An electron and a repulsive charge in a disc with a magnetic field: hypervirial bounds

In effective atomic units, H = ½(−i∇ + A)² + 1/r acts in the 2D continuum region r < 0.5, with ψ = 0 at r = 0.5. The vector potential A_φ = 8r describes a uniform field B = 16. States go as e^(imφ). Use moments of the density to locate E, the lowest level with m = 0, and its force on the wall at r = R = 0.5, meaning −∂E/∂R at fixed potential. Levels are counted within that sector.

Bounds, including intermediate ones, are rounded outwards (lower ones down, upper ones up), and the e at which the search starts is rounded down. Gaps come from the printed numbers.

Here ½(m/r + A_φ)² = 32r². With r = ½x and e = ½E, u = √r × (radial function) obeys −u″ + Qu = eu, where Q = −(1/4)/x² + 1/x + 4x². Let ∫u² dx = 1 and w = u′(1)². For g(0) = 0, the commutator with g∂ + ∂g gives ⟨Dg⟩ = g(1)w, where Dg = ½g‴ + 2(e − Q)g′ − Q′g. So
  g = x: w = 2e − ⟨1/x⟩ − 16⟨x²⟩
  g = x²: w = 4e⟨x⟩ + ½⟨1/x⟩ − 3 − 24⟨x³⟩
  g = x³: w = 6e⟨x²⟩ + 4 − 5⟨x⟩ − 32⟨x⁴⟩
  g = x⁴: w = 8e⟨x³⟩ + (27/2)⟨x⟩ − 7⟨x²⟩ − 40⟨x⁵⟩
  g = x⁵: w = 10e⟨x⁴⟩ + 32⟨x²⟩ − 9⟨x³⟩ − 48⟨x⁶⟩
  g = x⁶: w = 12e⟨x⁵⟩ + (125/2)⟨x³⟩ − 11⟨x⁴⟩ − 56⟨x⁷⟩
  g = x⁷: w = 14e⟨x⁶⟩ + 108⟨x⁴⟩ − 13⟨x⁵⟩ − 64⟨x⁸⟩
  g = x⁸: w = 16e⟨x⁷⟩ + (343/2)⟨x⁵⟩ − 15⟨x⁶⟩ − 72⟨x⁹⟩
If Dg > 0 inside and g(1) ≤ 0, the two sides have opposite signs, so no level has that e. Dg is linear in e, so checking two energies excludes all between. The windows below are placed knowing the levels, from local-energy bounds.

Since 1/r + 32r² ≥ 6, and the lowest level without it is at least 11.56, E ≥ 17.56. The search therefore starts at e = 8.

g = −12x − 23x² + 31x³ + 82x⁴ − 61x⁵ − 113x⁶ + 137x⁷ − 41x⁸ has g(1) = 0 and
  x·Dg = e(−24x − 92x² + 186x³ + 656x⁴ − 610x⁵ − 1356x⁶ + 1918x⁷ − 656x⁸) + 1/2 + 193x + 952x² − 2334x³ − (11923/2)x⁴ + 15047x⁵ − (24185/2)x⁶ + 3543x⁷ + 6328x⁸ − 8768x⁹ + 2952x¹⁰.
At e = 8 that is 1/2 + x + 216x² − 846x³ − (1427/2)x⁴ + 10167x⁵ − (45881/2)x⁶ + 18887x⁷ + 1080x⁸ − 8768x⁹ + 2952x¹⁰, which stays above 0.26 on 0 < x < 1, coming closest near x = 0.61.
At e = 8.5 that is 1/2 − 11x + 170x² − 753x³ − (771/2)x⁴ + 9862x⁵ − (47237/2)x⁶ + 19846x⁷ + 752x⁸ − 8768x⁹ + 2952x¹⁰, which stays above 0.023 on 0 < x < 1, coming closest near x = 0.31.
This excludes 8 ≤ e ≤ 8.5.

g = −x − x² + 13x³ − 51x⁵ + 60x⁶ − 20x⁷ has g(1) = 0 and
  x·Dg = e(−2x − 4x² + 78x³ − 510x⁵ + 720x⁶ − 280x⁷) + 1/2 + 55x − 65x² − 1616x³ + 4233x⁴ − 3236x⁵ + 260x⁶ + 2448x⁷ − 3360x⁸ + 1280x⁹.
At e = 17 that is 1/2 + 21x − 133x² − 290x³ + 4233x⁴ − 11906x⁵ + 12500x⁶ − 2312x⁷ − 3360x⁸ + 1280x⁹, which stays above 0.2 on 0 < x < 1, coming closest near x = 0.57.
At e = 22 that is 1/2 + 11x − 153x² + 100x³ + 4233x⁴ − 14456x⁵ + 16100x⁶ − 3712x⁷ − 3360x⁸ + 1280x⁹, which stays above 0.26 on 0 < x < 1, coming closest near x = 0.15.
This excludes 17 ≤ e ≤ 22.

Local-energy bounds show that the lowest level is the only one between e = 8.5 and 17, with the next Δ ≈ 25.9 higher. For each degree of g, linear programs extend chains of excluded windows inwards from those two values until the steps become small, each aimed part of the way to the known level and checked exactly. On what is left, any g with g(1) = 1 puts w between the extremes of Dg.
degree | new windows | e ≥ | e ≤ | gap/Δ | w ≥ | w ≤ | seconds
4 | 0 | 8.5 | 17.0 | 0.33 | 5 | 27 | 0.05
6 | 6 | 8.5 | 13.2 | 0.18 | 9.7 | 19.4 | 0.1
8 | 13 | 9.1 | 10.9 | 0.069 | 11.2 | 15.0 | 0.3
10 | 32 | 9.72 | 10.32 | 0.023 | 12.4 | 13.8 | 0.6
12 | 9 | 9.73 | 10.22 | 0.019 | 12.5 | 13.6 | 0.3
14 | 2 | 9.75 | 10.21 | 0.018 | 12.53 | 13.52 | 0.2
16 | 2 | 9.76 | 10.20 | 0.017 | 12.55 | 13.51 | 0.3
The best of these give 19.52 ≤ E ≤ 20.40, and the force w/(2R³) = w/0.25 lies between 50.2 and 54.1.

The eigenfunction has e ≈ 10.02, ⟨1/x⟩ ≈ 3.158, ⟨x⟩ ≈ 0.4456 and ⟨x²⟩ ≈ 0.2355 (uncertified), so the first relation reads w ≈ 20.04 − 3.16 − 3.77 ≈ 13.1.